Spin-polarized electrons in the n = 0 Landau level at ν = 4/5 with Coulomb repulsion: bounds in the thermodynamic limit

Spin-polarized electrons are restricted to the n = 0 Landau level of the infinite plane, at filling ν = 4/5. In units of the magnetic length ℓ and e²/ℓ, the potential's Fourier transform is 2πf(q)/q with f = 1, the level's form factor is F(q) exp(−q²/4) with F = 1, and a uniform background cancels the q = 0 term. Bound e, the least energy per particle of a translation-invariant state.

Bounds are rounded outwards (lower ones down, upper ones up). Gaps come from the printed numbers.

A full level has the exchange energy −X, with X = ½∫ f F² exp(−q²/2) dq ≈ 0.626658 (rounded up), and uniform Hartree–Fock has e₀ = −νX ≈ −0.50133. Fourier components b_G of the local filling add Σ b_G² U(G)/(2ν), where U is the direct minus the exchange potential. These periodic states (the crystals are triangular), averaged over translations, bound e from above. Each shows its first shells with |b_G| > 0.002, with U at the unrounded G, and r collects the other shells and the rounding.
Stripes of wave number 1.25, G ≈ 1.25, 2.50, 3.75: e₀ + (5/8)·[2·0.187²·(−0.514) + 2·0.151²·(−0.432) + 2·0.101²·(−0.278) + r] ≤ −0.540, with r ≈ −0.002.
Hole crystal, G ≈ 1.20, 2.09, 2.41: e₀ + (5/8)·[6·0.139²·(−0.499) + 6·0.067²·(−0.502) + 6·0.047²·(−0.447) + r] ≤ −0.55049, with r ≈ −0.001364.
Two-hole bubbles, G ≈ 0.85, 1.48, 1.70: e₀ + (5/8)·[6·0.137²·(−0.237) + 6·0.053²·(−0.554) + 6·0.027²·(−0.552) + r] ≤ −0.531, with r ≈ −0.0093.
Three-hole bubbles, G ≈ 0.70, 1.20, 1.39: e₀ + (5/8)·[6·0.136²·0.014 + 6·0.050²·(−0.499) + 6·0.023²·(−0.545) + r] ≤ −0.513, with r ≈ −0.012.

The pair projector on relative angular momentum m has the Fourier transform 4π L_m(q²) exp(−q²/2), with Laguerre's L_m. A positive-definite interaction costs at least its Hartree energy less its self-energy, which for that projector is ν − (−1)^m per particle. Pairs with even m don't occur, so their energies can be changed freely, and the others can be lowered. So add any pair energies w_m with w_m ≤ 0 for odd m and P(q) = f F² + 2q Σ w_m L_m(q²) ≥ 0 for q ≥ 0. As hole pairs can't be negative, the number of pairs per particle at each odd m is also at least 2(2ν − 1)/ν = 3/2. Then e ≥ −X − (1/5) Σ_even w_m + (3/10) Σ_odd w_m.
With w₀, …, w₂ = −0.411, −0.0632, 0, Σ w_m L_m(x) = −0.4742 + 0.0632 x, at x = q². An exact root count shows P ≥ 0, with a local minimum of 8.8×10⁻⁵ at q ≈ 1.58. So e ≥ −0.626658 + (−1/5)·(−0.411) + (3/10)·(−0.0632) ≥ −0.56342.
With w₀, …, w₆ = −0.527, −0.127, −0.047, −0.019, −0.006, −0.002, 0, Σ w_m L_m(x) = −0.728 + 0.312 x − 0.16 x²/2! + 0.063 x³/3! − 0.016 x⁴/4! + 0.002 x⁵/5!, at x = q². An exact root count shows P ≥ 0, with local minima of 0.0010 at q ≈ 1.24 and 0.0079 at q ≈ 2.41. So e ≥ −0.626658 + (−1/5)·(−0.58) + (3/10)·(−0.148) ≥ −0.55506.

The table gives the best such bound, with w_m to six places, as more m are used, so its rows are separate certificates that can beat the more coarsely rounded working above. It also describes the dual optimum (uncertified): the rings where P = 0, which carry all its structure factor, and its pairs per particle in each channel, which would be 8/5 without correlations.
m ≤ | e ≥ | gap | first rings, q | pairs, m = 1, 3, … | time
0 | −0.62666 | 155% | – | – | 0.1 s
2 | −0.56342 | 26% | 1.58 | 1.50 | 0.2 s
4 | −0.55626 | 12% | 1.32, 2.75 | 1.50, 1.50 | 0.3 s
6 | −0.55459 | 8.3% | 1.24, 2.38, 3.71 | 1.50, 1.50, 1.50 | 0.3 s
8 | −0.55431 | 7.8% | 1.22, 2.27, 3.38 | 1.50, 1.50, 1.50, 1.50 | 0.2 s
12 | −0.55430 | 7.8% | 1.22, 2.26, 3.37 | 1.50, 1.50, 1.50, 1.51 | 0.2 s
20 | −0.55422 | 7.6% | 1.21, 2.17, 2.67 | 1.50, 1.50, 1.50, 1.60 | 0.6 s
32 | −0.55420 | 7.5% | 1.20, 2.05, 2.41 | 1.50, 1.50, 1.50, 1.62 | 1 s
So −0.55420 ≤ e ≤ −0.55049, with the lower bound from the row m ≤ 32, whose own certificate isn't printed. Gaps are shares of e₀ − (−0.55049) = 0.04916, and include the trial state's error.

Other fillings, with m ≤ 20:
ν | e ≥ | e ≤ | best state tried
1/6 | −0.30967 | −0.29856 | electron crystal
1/4 | −0.37280 | −0.35114 | electron crystal
1/3 | −0.42276 | −0.38846 | electron crystal
2/5 | −0.45585 | −0.41218 | electron crystal
1/2 | −0.49740 | −0.44331 | electron crystal